Seven quantum particles joined as a network of 12 bonds: bounds from springs

Seven distinguishable particles of mass 1, except that numbers 2 and 3 have mass 2, move in the three-dimensional continuum at zero total momentum. They are bonded along 12, 13, 14, 23, 24, 25, 26, 34, 35, 36, 46, 47, and H = Σpᵢ²/2mᵢ + Σ_bonds v(r), with ħ = 1. Bound the ground-state energy E for v = −1/√r and v = r⁴.

Bounds are rounded outwards (lower ones down, upper ones up), and the constants in their formulas in the safe direction. Percentages come from the printed numbers.

If the kinetic energy is at least Σap², with each p conjugate to its bond, then E is at least the sum of the lowest levels e(a) of ap² + v. The naive split divides each particle's 1/2m equally among its bonds. Any springs kr²/2 on the bonds give a split that wastes nothing: if their ground state has ⟨r²⟩ = (3/2)D on a bond, then a = kD²/2 and p = Σₗ⟨rₗ·r⟩pₗ/⟨r²⟩ (optimized Hall–Post). In the tables D, a and e are rounded down in turn, and sums count each bond of a row. For k = 1 the normal modes' z = ω² solve (z − 3)²(z⁴ − 13z³ + 56z² − 91z + 45) = 0, and are 0.881, 2.11, 3, 3, 4.09, 5.92, so Σω = ΣD ≈ 10.31.
bonds | naive a | D | a
12, 13, 26, 36 | 1/6 + 1/20 = 13/60 | 0.81628 | 0.33315
14, 46 | 1/6 + 1/10 = 4/15 | 0.94017 | 0.44195
23 | 1/20 + 1/20 = 1/10 | 0.57735 | 0.16666
24, 34 | 1/20 + 1/10 = 3/20 | 0.72854 | 0.26538
25, 35 | 1/20 + 1/4 = 3/10 | 0.92425 | 0.42711
47 | 1/10 + 1/2 = 3/5 | 1.28206 | 0.82183

For v = −1/√r, scaling gives e(a) ≥ −0.438042/a^(1/3). The best springs obey k ∝ 1/D^(5/4), solved by iteration (0.05 s) and rounded.
bond | naive e | e at k = 1 | tuned k | D | a | e
12 (×4) | −0.7294 | −0.6319 | 0.57 | 1.0828 | 0.3341 | −0.6313
14 (×2) | −0.6806 | −0.5751 | 0.44 | 1.3194 | 0.3829 | −0.6033
23 | −0.9438 | −0.7960 | 1 | 0.6876 | 0.2363 | −0.7086
24 (×2) | −0.8245 | −0.6817 | 0.67 | 0.9519 | 0.3035 | −0.6519
25 (×2) | −0.6544 | −0.5817 | 0.42 | 1.3728 | 0.3957 | −0.5967
47 | −0.5194 | −0.4677 | 0.15 | 3.1280 | 0.7338 | −0.4857
Summing over bonds gives E ≥ −8.6998 (naive), −7.4683 (k = 1) and −7.4233 (tuned k). Parabolas α + 0.142 kr²/2 that touch v lie above it, so envelope theory gives Σα + (3/2)Σω ≤ −10.1878 + 10.8235 × √0.142, and E ≤ −6.1091. A Gaussian with variances sD has ⟨H⟩ ≤ 2.7059/s − 9.8989/s^(1/4), so E ≤ −7.2064 at s = 1.13. Write it as exp(−ρ²/4s). Any function of this hyperradius ρ sees at most −0.60132∇² − 20.028/√ρ in 18 dimensions, the operator that reproduces those terms, so E ≤ −7.2455.
Thus −7.4233 ≤ E ≤ −7.2455. Relative to the best upper bound, the three splits fall short by 20%, 3.1% and 2.5%, and the envelope misses by 16%. Tuning the springs closes 20% of the gap left at k = 1.

For v = r⁴, scaling gives e(a) ≥ 3.79967 a^(2/3). The best springs obey k ∝ D, solved by iteration (0.05 s) and rounded.
bond | naive e | e at k = 1 | tuned k | D | a | e
12 (×4) | 1.370 | 1.8260 | 0.73 | 0.95488 | 0.33280 | 1.8247
14 (×2) | 1.574 | 2.2045 | 0.82 | 1.07159 | 0.47080 | 2.2995
23 | 0.818 | 1.1507 | 0.54 | 0.70622 | 0.13466 | 0.9982
24 (×2) | 1.072 | 1.5691 | 0.66 | 0.86200 | 0.24520 | 1.4885
25 (×2) | 1.702 | 2.1549 | 0.81 | 1.04384 | 0.44128 | 2.2023
47 | 2.703 | 3.3337 | 1 | 1.29834 | 0.84284 | 3.3903
Summing over bonds gives E ≥ 17.697 (naive), 23.6454 (k = 1) and 23.6679 (tuned k). Parabolas α + 3.94 kr²/2 that touch v lie below it, so envelope theory gives Σα + (3/2)Σω ≥ −6.745 + 13.581 × √3.94, and E ≥ 20.212. A Gaussian with variances sD has ⟨H⟩ ≤ 3.3954/s + 176.91 s², so E ≤ 23.968 at s = 0.213. Functions of its hyperradius see at most −0.75454∇² + 0.49142 ρ⁴ in 18 dimensions, so E ≤ 23.889.
Thus 23.6679 ≤ E ≤ 23.889. Relative to the best upper bound, the three splits fall short by 26%, 1.0% and 0.93%, and the envelope misses by 15%. Tuning the springs closes 9% of the gap left at k = 1.